Certified bond orders and spin correlations of a C₁₂H₁₂ hydrocarbon with one hexagon in the Pariser–Parr–Pople model

The molecule is C₁₂H₁₂, with the SMILES C=CC(=C)c1ccc(C=C)cc1. Its 12 carbons, numbered in that order, have one π orbital each, and the 12 bonds are 1–2–3–4, 5–6–7–8–9–10, 11–12, 3–5, 5–12 and 8–11. The Hamiltonian is H = −Σ tᵢⱼhᵢⱼ + U Σ nᵢ↑nᵢ↓ + Σ Vᵢⱼ(nᵢ − 1)(nⱼ − 1), where hᵢⱼ = Σσ (c†ᵢσ cⱼσ + h.c.) hops along a bond. The hopping tᵢⱼ is 2.6 eV on 1–2, 3–4 and 9–10, 2.2 eV on 2–3, 3–5 and 8–9, and 2.4 eV on the other bonds, with U = 11.26 eV. The geometry is idealized as flat, with bonds of 1.4 Å, regular rings, radial bonds from the rings and 120° angles in the chains; 1–2–3–5, 2–3–5–6 and 11–8–9–10 are trans. The last sum has each pair of atoms once. At r Å apart, Vᵢⱼ is Ohno's form U/√(1 + (Ur/14.4)²) rounded to 0.01 eV, which at the shortest distances gives 7.59 eV at 1.40 Å, 5.25 eV at 2.425 Å and 4.68 eV at 2.80 Å.

Consider the lowest state of this finite lattice model with 12 π electrons and total spin S = Sᶻ = 0, or the equal mixture if there are several. We bound its expectation values of 12 local operators X, such as h₉,₁₀, n₄↑n₄↓ and S₉·S₁₀. A bond's order is ⟨hᵢⱼ⟩/2.

Bounds are rounded outwards (lower ones down, upper ones up, after a tiny safety margin that can shift even round values). Ratios and percentages come from the printed numbers.

The Hückel levels are ±5.352, ±4.366, ±3.155, ±2.400, ±2.025 and ±1.356 eV, so 12 free electrons close a shell below a gap of 2.712 eV. Atom by atom, the frontier orbitals are (0.33, 0.17, −0.28, −0.54, 0.29, 0.21, −0.17, −0.31, 0.19, 0.36, −0.17, 0.21) at −1.356 eV and (0.33, −0.17, −0.28, 0.54, −0.29, 0.21, 0.17, −0.31, −0.19, 0.36, 0.17, 0.21) at 1.356 eV. A Lanczos vector of spin 0 over 853,776 determinants shows that the lowest singlet has ⟨H⟩ ≤ −27.0634 eV, against −25.3036 eV for the best determinant found, a correlation energy of 1.7598 eV. So that singlet's ⟨X⟩ lies between the least and greatest values over all moments that obey its ceiling on ⟨H⟩, make ⟨A†B⟩ a positive semidefinite matrix, and have ⟨A†Z⟩ = 0 for Z = Σnᵢ − 12 and the total Sᶻ and S⁺. They are also invariant under spin rotations and particle–hole conjugation. A and B run over 1, cᵢσ, nᵢ, nᵢ↑nᵢ↓, cᵢ↑cᵢ↓ and the spins Sᵢ and the families below, together with adjoints, spin-rotated images and i ↔ j.

level | added | moments | ⟨H⟩ ≥ | room under the ceiling | room/correlation energy | seconds for all X
1 | nᵢ↓cᵢ↑ on the 12 atoms | 408 | −31.6279 | 4.5645 | 259% | 2.6
2 | c†ᵢσ cⱼσ′ and cᵢσ cⱼσ′ on the 12 bonds | 879 | −28.1918 | 1.1284 | 64% | 14
3 | Sᶻᵢcⱼ↑ + S⁻ᵢcⱼ↓ on the 12 bonds; nᵢcⱼ↑ on the 12 bonds | 1767 | −27.5908 | 0.5274 | 30% | 63
4 | stationarity conditions, ⟨[H, A†B]⟩ = 0, true of any eigenstate, for A and B of the form cᵢ↑ or nᵢ↓cᵢ↑ | 1899 | −27.5908 | 0.5274 | 30% | 86

Each end of each interval on ⟨X⟩ has its own verified certificate.

X | free electrons | level 1 | level 2 | level 3 | level 4 | trial state
h₁₂ | 1.857 | [−0.44, 2.01] | [0.91, 2.00] | [1.267, 1.984] | [1.267, 1.984] | 1.789
h₂₃ | 0.730 | [−1.02, 1.95] | [−0.14, 1.48] | [0.089, 1.198] | [0.089, 1.198] | 0.614
h₃₄ | 1.724 | [−0.55, 2.01] | [0.74, 1.98] | [1.126, 1.933] | [1.126, 1.933] | 1.704
h₃₅ | 0.691 | [−1.01, 1.91] | [−0.11, 1.46] | [0.101, 1.171] | [0.101, 1.171] | 0.569
h₅₆ | 1.237 | [−0.65, 2.01] | [0.46, 1.78] | [0.678, 1.632] | [0.678, 1.632] | 1.227
h₉,₁₀ | 1.852 | [−0.43, 2.01] | [0.87, 2.00] | [1.257, 1.981] | [1.257, 1.981] | 1.797
h₉,₁₀ − h₃₅ | 1.161 | [−1.52, 2.89] | [−0.14, 1.95] | [0.375, 1.741] | [0.375, 1.741] | 1.228
n₄↑n₄↓ | 0.250 | [−0.01, 0.50] | [0.02, 0.35] | [0.062, 0.286] | [0.062, 0.286] | 0.166
n₈↑n₈↓ | 0.250 | [0.00, 0.49] | [0.06, 0.38] | [0.111, 0.321] | [0.111, 0.321] | 0.209
S₃·S₅ | −0.045 | [−0.70, 0.70] | [−0.43, 0.23] | [−0.264, 0.085] | [−0.264, 0.085] | −0.047
S₇·S₁₁ | 0.000 | [−0.71, 0.71] | [−0.32, 0.41] | [−0.241, 0.330] | [−0.241, 0.330] | 0.037
S₉·S₁₀ | −0.322 | [−0.75, 0.75] | [−0.66, −0.11] | [−0.599, −0.248] | [−0.599, −0.248] | −0.452

Level 3 proves that bond 9–10 has a higher order than 3–5. No level proves that the interaction lowers ⟨n₄↑n₄↓⟩, that the interaction lowers ⟨S₉·S₁₀⟩, that the spins on atoms 7 and 11 are ferromagnetically correlated or that the interaction lowers ⟨n₈↑n₈↓⟩, as in the trial state. Subtracting level 4's intervals of h₉,₁₀ and h₃₅ would give [0.086, 1.880], 1.31 times as wide as bounding the difference itself. Stationarity narrows no interval at these digits.

A worse trial state raises the ceiling. At level 3 the interval for h₃₅ then grows like this:

ceiling raised by | room | interval | width/√room
0 | 0.5274 | [0.101, 1.171] | 1.5
0.5 | 1.0274 | [−0.123, 1.359] | 1.5
2 | 2.5274 | [−0.572, 1.688] | 1.4
8 | 8.5274 | [−1.543, 2.001] | 1.2

From the first row to the third, the width goes as the room to the power 0.48, near the ½ expected if the least energy at fixed ⟨X⟩ is quadratic in ⟨X⟩.